The dipole moment μ_y of NH₂Br from energy bounds alone

NH₂Br has the mirror plane yz, with z pointing from N to Br and the NH₂ bisector tilted by ω from −z towards +y. It has N–H = 1.03 Å, N–Br = 1.92 Å, ∠HNH = 105° and ω = 68°. Ĥ is the Coulomb Hamiltonian of 12 electrons (32 more are frozen) in 9 orbitals: 13a′² 5a″² 14a′² 15a′² 6a″² 16a′² of Hartree–Fock (RHF) in cc-pVDZ, and the 3 virtual combinations closest to the STO-3G space. Its rounded integrals define a finite-basis problem, not the continuum one. Energies are in mEh, with totals counted from E(RHF) = −2627.960 Eh. The Fock levels are 13a′ −961 (77% on Br), 5a″ −677 (57% on N), 14a′ −569 (57% on N), 15a′ −494 (53% on N), 6a″ −414 (96% on Br), 16a′ −387 (74% on Br), 17a′ 212, 18a′ 551 (59% on H) and 7a″ 572 (59% on H). Percentages are uncertified weights of orbitals on sets of like atoms and, below, of vectors in excitations i → a of the RHF determinant (only the largest are listed).

ψ is the lowest of 1292 ¹A′ states (in Cs), and A is the dipole moment μ_y, Σqy over all charges q, about the centre of nuclear charge (in D). Operators are projected on these states. Enclose ⟨A⟩ in ψ from the concavity of the lowest energy of Ĥ + λA, using a sharp floor under the second level and these trial states, found anew at each λ in fixed orbitals: Ritz vectors in the Hartree–Fock determinant's Krylov spaces. Bounds are rounded outwards. Widths are taken from the printed bounds; other table entries, intermediate steps and diagnostics use unrounded values.

As exceptions, the worked example's bounds on ⟨A⟩, its δ, each λ* and ratios quoted in the text come from the printed numbers. The Ritz bound U is rounded up, and Temple's L down.

Shell by shell, RHF gives 2.498 (frozen electrons) − 2×0.148 (13a′) − 2×1.009 (5a″) + 2×0.009 (14a′) + 2×0.531 (15a′) + 2×0.064 (6a″) + 2×0.200 (16a′) ≈ 1.79. A's spectrum lies between A₋ = −13.5 and A₊ = 10.7. With ψ as a trial state, the lowest ¹A′ level of Ĥ + λ(A − 1.8) obeys E₀(λ) ≤ E₀(0) + λ(⟨A⟩ − 1.8). So ⟨A⟩ is enclosed by a Ritz bound U ≥ E₀(0) and Temple's L = E − σ²/(β − E) ≤ E₀(±λ), where E and σ are a trial state's mean energy and spread. β is the second level (at λ = 0, 88% 16a′ → 17a′) rounded down, and is proved by an untimed Cholesky factorization after lifting the lowest state. λ is in mEh per D.

Krylov 6 (6 functions) has U = −58.380. At λ = 10, L = −60.4056 − 12.415²/(173 + 60.4056) ≈ −61.066, so ⟨A⟩ ≥ 1.8 + (−61.066 + 58.380)/10 ≈ 1.53. At λ = −10, L = −57.9289 − 10.707²/(186 + 57.9289) ≈ −58.399, so ⟨A⟩ ≤ 1.8 + (−58.380 + 58.399)/10 ≈ 1.81.
λ | E | σ | β | L | ⟨A⟩
−50 | −71.093 | 21.3 | 171 | −72.971 | ≤ 2.10
−20 | −59.007 | 11.6 | 187 | −59.553 | ≤ 1.86
−10 | −57.929 | 10.7 | 186 | −58.399 | ≤ 1.81
−5 | −57.961 | 10.7 | 184 | −58.437 | ≤ 1.82
−2 | −58.166 | 10.9 | 182 | −58.660 | ≤ 1.94
0 | −58.381 | 11.0 | 181 | −58.891 | –
2 | −58.658 | 11.2 | 180 | −59.188 | ≥ 1.39
5 | −59.194 | 11.6 | 178 | −59.763 | ≥ 1.52
10 | −60.406 | 12.4 | 173 | −61.066 | ≥ 1.53
20 | −64.053 | 14.6 | 162 | −64.993 | ≥ 1.46
50 | −85.285 | 24.5 | 110 | −88.360 | ≥ 1.20

Summed over excited states, the uncertified curvature −E₀″(0) is χ = 2×0.829²/530 (50% 14a′ → 17a′) + 2×1.15²/956 (42% 5a″ 16a′ → 17a′ 7a″) + 2×1.39²/963 (39% 5a″ → 7a″) + 2×0.915²/992 (22% 14a′² → 17a′ 18a′) + … ≈ 0.0160. If the uncertainty δ = U − L(0) = 0.511 and χ stayed constant, ±λ would give a width of 2δ/λ + χλ, which is least, 0.26, at λ* = √(1.022/0.0160) ≈ 8.0. Of the actual 0.28, rounding aside, about 59% comes from curvature, 33% from the errors of L and the rest from the error of U.

For each trial space, trying round λ in a range set by λ*, the excitation gap and A's spread, and with the width in units of 0.115, the distance from RHF's 1.792 to the uncertified true 1.677:
trial | dimension | ms each | δ | λ* | best λ tried | lower | upper | width
RHF | 1 | <0.1 | 480 | 240 | ±50 | A₋ | A₊ | 210
Krylov 2 | 2 | 3 | 42 | 72 | ±50 | −0.8 | 3.2 | 35
Krylov 4 | 4 | 6 | 4.8 | 24 | ±20 | 1.17 | 2.05 | 7.7
Krylov 6 | 6 | 10 | 0.51 | 8.0 | ±10 | 1.53 | 1.81 | 2.4
Krylov 8 | 8 | 13 | 0.19 | 4.9 | ±5 | 1.59 | 1.76 | 1.5
Krylov 12 | 12 | 19 | 0.022 | 1.7 | ±2 | 1.650 | 1.705 | 0.48
Krylov 16 | 16 | 26 | 0.0014 | 0.42 | ±0.5 | 1.669 | 1.684 | 0.13

From Krylov 6 to Krylov 16, δ shrinks 360-fold and the width 19-fold. The RHF value, 1.7918, is first excluded by Krylov 8, and Krylov 16 proves that correlation in this space lowers ⟨A⟩ by 0.107 to 0.123 D. ⟨A⟩ is positive, as Krylov 4 is the first to prove. Of the uncertified shift, −0.115, changes of occupation (chiefly 5a″ −0.022, 14a′ −0.026, 15a′ −0.029, 17a′ +0.052 and 7a″ +0.022) supply −0.063. The other −0.052 is off-diagonal, A_pq times the density matrix, with its largest terms from 5a″–7a″ (2×1.57×(−0.0115) ≈ −0.036), 14a′–18a′ (2×0.955×(−0.0134) ≈ −0.026) and 14a′–17a′ (2×0.203×(−0.0375) ≈ −0.015).

Varying N–Br, with new orbitals but λ kept near its best value above, Krylov 16 gives:
N–Br | RHF value | β − U | δ | λ | lower | upper
1.70 Å | 1.77 | 334 | 0.00016 | ±0.2 | 1.6769 | 1.6820
1.92 Å | 1.79 | 239 | 0.0014 | ±0.5 | 1.669 | 1.684
2.20 Å | 1.84 | 159 | 0.017 | ±2 | 1.641 | 1.690
2.60 Å | 1.92 | 85 | 0.28 | ±2 | 1.45 | 1.77
3.10 Å | 2.03 | 41 | 0.71 | ±2 | 1.11 | 1.88